Magnetization steps of spins 1/2 on a ring of 8 diamonds

All 24 sites have spin s = 1/2. H = Σ J Sᵢ·Sⱼ over 40 bonds:
J = 2 on 2–3, 5–6, 8–9, 11–12, 14–15, 17–18, 20–21, 23–24
J = 1 on 1–2, 1–3, 1–23, 1–24, 2–4, 3–4, 4–5, 4–6, 5–7, 6–7, 7–8, 7–9, 8–10, 9–10, 10–11, 10–12, 11–13, 12–13, 13–14, 13–15, 14–16, 15–16, 16–17, 16–18, 17–19, 18–19, 19–20, 19–21, 20–22, 21–22, 22–23, 22–24
Bound the lowest energy E(S) of each total spin. With M the total Sᶻ, which M are provably the ground state's in H − hM?

Bounds on E(S) are rounded outwards (lower ones down, upper ones up). Gaps, steps and percentages come from the printed numbers.

The polarized state has E(12) = 32×0.25 + 8×0.5 = 12. A magnon Σ uᵢS⁻ᵢ lowers this by ε if εuᵢ = Σⱼ J sⱼ(uᵢ − uⱼ). Here Σⱼ J sⱼ is 2 on every site, which leads to ε(ε − 1)(ε − 2)(ε − 3)⁹(ε² − 3ε + 1)²(ε⁴ − 6ε³ + 11ε² − 6ε + 1/2)² = 0. The largest ε is 3 (9-fold). Magnons are bosons whose hard cores and SᶻSᶻ repulsion (J > 0) only raise the energy, so E(12 − k) ≥ 12 − 3k, and ε is the saturation field. A mode with this ε has u = 1 on {2} and −1 on {3}, and 0 elsewhere. Others live on {5,6}, {8,9}, {11,12}, {14,15}, {17,18}, {20,21} and {23,24}. No bond joins these sets, so the bound is attained for k ≤ 8, and M jumps by at least 8 at h = 3.

For S = 5, split H − 3M into solvable pieces and their symmetry images, whose minima add up to a lower bound. S(A) sums the spins on the sites A. M′ is a piece's own M:
  0.5 S(1,2,3)² − 1.5M′ is least at spin 1/2: 0.5×0.75 − 1.5×(1/2) = −0.375 [16 images]
Bonds in several pieces get their full J: 2×1 = 2 on 2–3 (and bonds equivalent by symmetry). The pieces' fields total 2×1.5 = 3 on every site. Subtract the squares' s(s+1) terms, 18. The sum is −16×0.375 − 18 = −24, so at M = S, E(S) ≥ −24 + 3S.

A moment bound minimizes ⟨H⟩ requiring only ⟨O†O⟩ ≥ 0 for spin polynomials O of a given degree (at degree 3, scalars and vectors on connected sites), and that S² acts as S(S+1) in the moments used. From degree 2 it also uses two facts about a sector's lowest state: ⟨[H, Sᵢ·Sⱼ×Sₖ]⟩ = 0, and ⟨[O, [H, O]]⟩ ≥ 0 for O = Σ c Sᵢ·Sⱼ. At S = 5 the sizes are 13 (<0.1 s), 515 (2 s) and 732 (2 s) moments. Certified bounds on E(S), with the pieces retuned for each S:
S | multiplets | magnons ≥ | pieces ≥ | degree 1 ≥ | degree 2 ≥ | degree 3 ≥ | trial ≤
11 | 23 | 9.000 | 9.000 | −1.501 | 8.632 | 8.922 | 9.000
10 | 252 | 6.000 | 6.000 | −4.251 | 5.355 | 5.826 | 6.000
9 | 1748 | 3.000 | 3.000 | −6.751 | 2.211 | 2.790 | 3.000
8 | 8602 | 0.000 | 0.000 | −9.001 | −0.784 | −0.209 | 0.000
7 | 31,878 | −3.000 | −3.000 | −11.001 | −3.661 | −3.172 | −3.000
6 | 92,092 | −6.000 | −6.000 | −12.751 | −6.452 | −6.106 | −6.000
5 | 211,508 | −9.000 | −9.000 | −14.251 | −9.198 | −9.033 | −9.000
4 | 389,367 | −12.000 | −12.000 | −15.501 | −12.001 | −12.001 | −12.000
3 | 572,033 | −15.000 | −12.000 | −16.501 | −12.001 | −12.001 | −11.999
2 | 653,752 | −18.000 | −12.000 | −17.251 | −12.001 | −12.001 | −11.999
1 | 534,888 | −21.000 | −12.000 | −17.751 | −12.001 | −12.001 | −11.999
0 | 208,012 | −24.000 | −12.000 | −18.001 | −12.001 | −12.001 | −11.999

Relative to the spectrum's width, about 12 + 12 = 24, the worst gaps to the trial energies are 50% for magnons (at S = 0), mere rounding for pieces, 44% for degree 1 (at S = 11), 3.3% for degree 2 (at S = 9) and 0.88% for degree 3 (at S = 9).

M = S is lowest wherever its trial energy − hS is below the lower bound − hS′ of every other spin S′. That proves these steps below saturation:
  M = 4 between h = −12 + 12 = 0 and −9 + 12 = 3
This, at 1/3 of the full M, spans 100% of the saturation field. The table leaves M = 0, 1, 2 and 3 undecided.